Two-sided Dirac bounds for a muon bound to an exponential Ag nucleus

In the continuum in three dimensions (ħ = c = 1, unit mass), the radial Dirac equations are G′ + κG/r = (1 + E − V)F and F′ − κF/r = (1 − E + V)G, with V = −0.343[1/r − (1/r + 0.72)e^(−1.44r)]. This models a fixed nucleus with Z = 47, with rounded parameters and no other forces, and mc² is taken as 105.7 MeV. Bound the lowest level above −1 for κ = −3 (3d5/2) and κ = 2 (3d3/2). Errors are relative to the binding energy 1 − E.

Bounds are rounded outwards (lower ones down, upper ones up). Errors come from the printed numbers.

Eliminating F shows that Q = ∫[(G′ + κG/r)²/(1 + E − V) + (1 − E + V)G²] dr vanishes on an eigenfunction. Its denominator is positive for E > −1, as V ≤ 0. Completing the square with any guess y(r) for −F/G gives Q ≥ ∫(1 + y²)(L − E)G² dr, where L = V + (1 − y² + y′ − 2κy/r)/(1 + y²). So E ≥ inf L. Since Q falls as E rises, any G with Q < 0 at a trial energy under 1 puts a level below it (Talman's minimax). Averages are taken in G². From a simple start, and with coefficients from convex optimization, each step adds the term that does best and can be rounded and proved in interval arithmetic, with near ties going to the shorter formula. A few of the others, picked by rank, are compared with it, using unrounded and uncertified optima. The tables give L at a few radii, the lower bound's error, and the time to round and prove it. Errors are measured from the middle of a validated node count's interval.

Take κ = −3 (3d5/2). As V ≥ −0.343/r, E ≥ √(1 − (0.343/3)²) ≥ 0.99344244 (0.0051%).
1. With y = 0.0573547, y′ + 6y/r = 0.3441282/r and L ≥ 0.99344244, tightest at r ≈ 14.
A node count gives 0.9934427759 < E < 0.9934427761.
step | L(10) | L(19) | L(29) | L(42) | L(60) | error | time
1 | 0.99344259 | 0.99344244 | 0.99344244 | 0.99344245 | 0.99344245 | 0.0051% | 20 ms
G = r³ e^(−0.12r) has ⟨V⟩ = −411759/30012500 ≈ −0.01371958 and ⟨0.12²/(1.993455 − V)⟩ ≈ 0.00717433, whose sum is below −0.006545, so E ≤ 0.993455 (0.19%). G = r^2.99 e^(−0.115r) has ⟨V⟩ ≈ −0.01319197252 and ⟨(0.01/r + 0.115)²/(1.99344284 − V)⟩ ≈ 0.00663480829, whose sum is below −0.00655716, so E ≤ 0.99344284 (0.00098%). The Schrödinger equation gives about 0.9934643, rest mass included, which these bounds exclude even without the node count.

Take κ = 2 (3d3/2).
1. With y = −2.23/r + 0.05, y′ − 4y/r = 11.15/r² − 0.2/r and L ≥ 0.99303, tightest at r ≈ 24.
2. Adding r/(1 + r) removes 99.6% of the error. That gain would be 97% as large with r/(25 + r²). With y = −1.916/r − 0.53107 + 0.58862r/(1 + r), y′ − 4y/r = 9.58/r² + 2.12428/r − 0.58862(3 + 4r)/(1 + r)² and L ≥ 0.9933978, tightest at r ≈ 24 and ∞.
3. Adding r/(25 + r²) removes 86% of the error. That gain would be 92% as large with 1/(10 + r). With y = −1.953/r − 0.4757 + 0.533242r/(1 + r) − 0.0169414r/(25 + r²), y′ − 4y/r = 9.765/r² + 1.9028/r − 0.533242(3 + 4r)/(1 + r)² + 0.084707(15 + r²)/(25 + r²)² and L ≥ 0.9933992, tightest at r ≈ 7.3 and 39.
A node count gives 0.9933994222 < E < 0.9933994223.
step | L(10) | L(19) | L(29) | L(42) | L(60) | error | time
1 | 0.99642 | 0.99318 | 0.99308 | 0.99337 | 0.99372 | 5.6% | 80 ms
2 | 0.9934159 | 0.9933987 | 0.9933982 | 0.9933991 | 0.9933996 | 0.025% | 0.4 s
3 | 0.99339972 | 0.99339924 | 0.99339922 | 0.99339920 | 0.99339924 | 0.0034% | 0.6 s
G = r³ e^(−0.12r) has ⟨V⟩ = −411759/30012500 ≈ −0.013719584 and ⟨(5/r − 0.12)²/(1.9934068 − V)⟩ ≈ 0.007126324, whose sum is below −0.0065932, so E ≤ 0.9934068 (0.11%). G = r^2.96 e^(−0.115r) has ⟨V⟩ ≈ −0.01332563493 and ⟨(4.96/r − 0.115)²/(1.9933995 − V)⟩ ≈ 0.00672513348, whose sum is below −0.0066005, so E ≤ 0.9933995 (0.0012%).

Without the node counts, the best bounds above put E(2) − E(−3) between −0.004613 and −0.004538 MeV, which fixes the sign of this spin–orbit splitting.